Proving the ground-state spin of a seven-site cluster with 12 bonds as the repulsion varies

The seven sites have one orbital each, and the 12 bonds are 1–2–…–7, 1–5, 2–7, 3–6, 3–7, 4–6 and 4–7. The Hamiltonian is H = −t Σ hᵢⱼ + U Σ nᵢ↑nᵢ↓, where hᵢⱼ = Σσ (c†ᵢσ cⱼσ + h.c.) hops along a bond. Here t = 1, so energies are in units of t.

E(S) is the finite model's lowest energy with nine electrons and total spin S. Which spin is lowest at each point of 3 ≤ U ≤ 8?

Lower bounds are rounded down, intervals where the spin is proved are rounded inwards, and those that contain a crossing outwards. Percentages come from the printed intervals.

The one-electron levels are −3.646, −1 (twice), 1 (twice), 1.646 and 2, so nine free electrons leave an open shell, with three in the two orbitals at 1. Values on a grid prove nothing in between, but each E is a minimum of functions linear in U, and so is concave. It therefore lies above the chord through any two lower bounds, between their points, and below the straight line ⟨H(U)⟩ of any one trial state, whose slope is that state's number of doubly occupied sites. The lower bounds below come from verified Cholesky factorizations (the numbers of multiplets are 490 for S = 1/2 and 224 for S = 3/2; 0.5 s in all), and the lines from the lowest state at each point, rounded upwards.

U | E(1/2) ≥ | line above E(1/2) | E(3/2) ≥ | line above E(3/2) | other spins ≥
3 | −0.4554 | −7.6526 + 2.3991U | −0.3850 | −6.9692 + 2.1948U | 1.3542
4 | 1.7635 | −6.959 + 2.1807U | 1.7858 | −6.8112 + 2.1493U | 3.3542
4.6 | 3.0637 | −6.8454 + 2.1542U | 3.0689 | −6.7208 + 2.1283U | 4.5542
5 | 3.9223 | −6.7741 + 2.1394U | 3.9177 | −6.6634 + 2.1163U | 5.3542
6 | 6.0460 | −6.6118 + 2.1097U | 6.0213 | −6.5315 + 2.0922U | 7.3542
8 | 10.2238 | −6.3506 + 2.0719U | 10.1714 | −6.316 + 2.061U | 11.3542

The lines above E(3/2) from U = 6 and 8 meet at U ≈ 6.90705, at a height of 7.9194. The nearest rival chord, under E(1/2), is at 7.9407 there and clears both ends too, so S = 3/2 on that whole interval. Between U = 4.6 and 5, the chord under E(3/2) minus the line −6.8454 + 2.1542U above E(1/2) goes from 0.00498 to −0.0079, which gives S = 1/2 from 4.6 up to 4.75. Between U = 5 and 4.6, the chord under E(1/2) minus the line −6.6634 + 2.1163U above E(3/2) goes from 0.0042 to −0.00788, which gives S = 3/2 from 5 down to 4.87. The points were chosen one at a time, each near the middle of a long stretch that was still open. Using every interval's chords and the lines from its two ends, they decide this much:

point added | proved | share of the range left open
3 and 8 | S = 1/2 on (3, 3.24); S = 3/2 on (7.31, 8) | 81%
6 | S = 1/2 on (3, 3.26); S = 3/2 on (5.68, 8) | 48%
4 | S = 1/2 on (3, 4.34); S = 3/2 on (5.51, 8) | 23%
5 | S = 1/2 on (3, 4.45); S = 3/2 on (4.91, 8) | 9.2%
4.6 | S = 1/2 on (3, 4.75); S = 3/2 on (4.87, 8) | 2.4%

The doublet and the quartet cross somewhere in 4.75 ≤ U ≤ 4.87. At U = 5 their lines' slopes are 2.1394 and 2.1163, so raising U favours the quartet.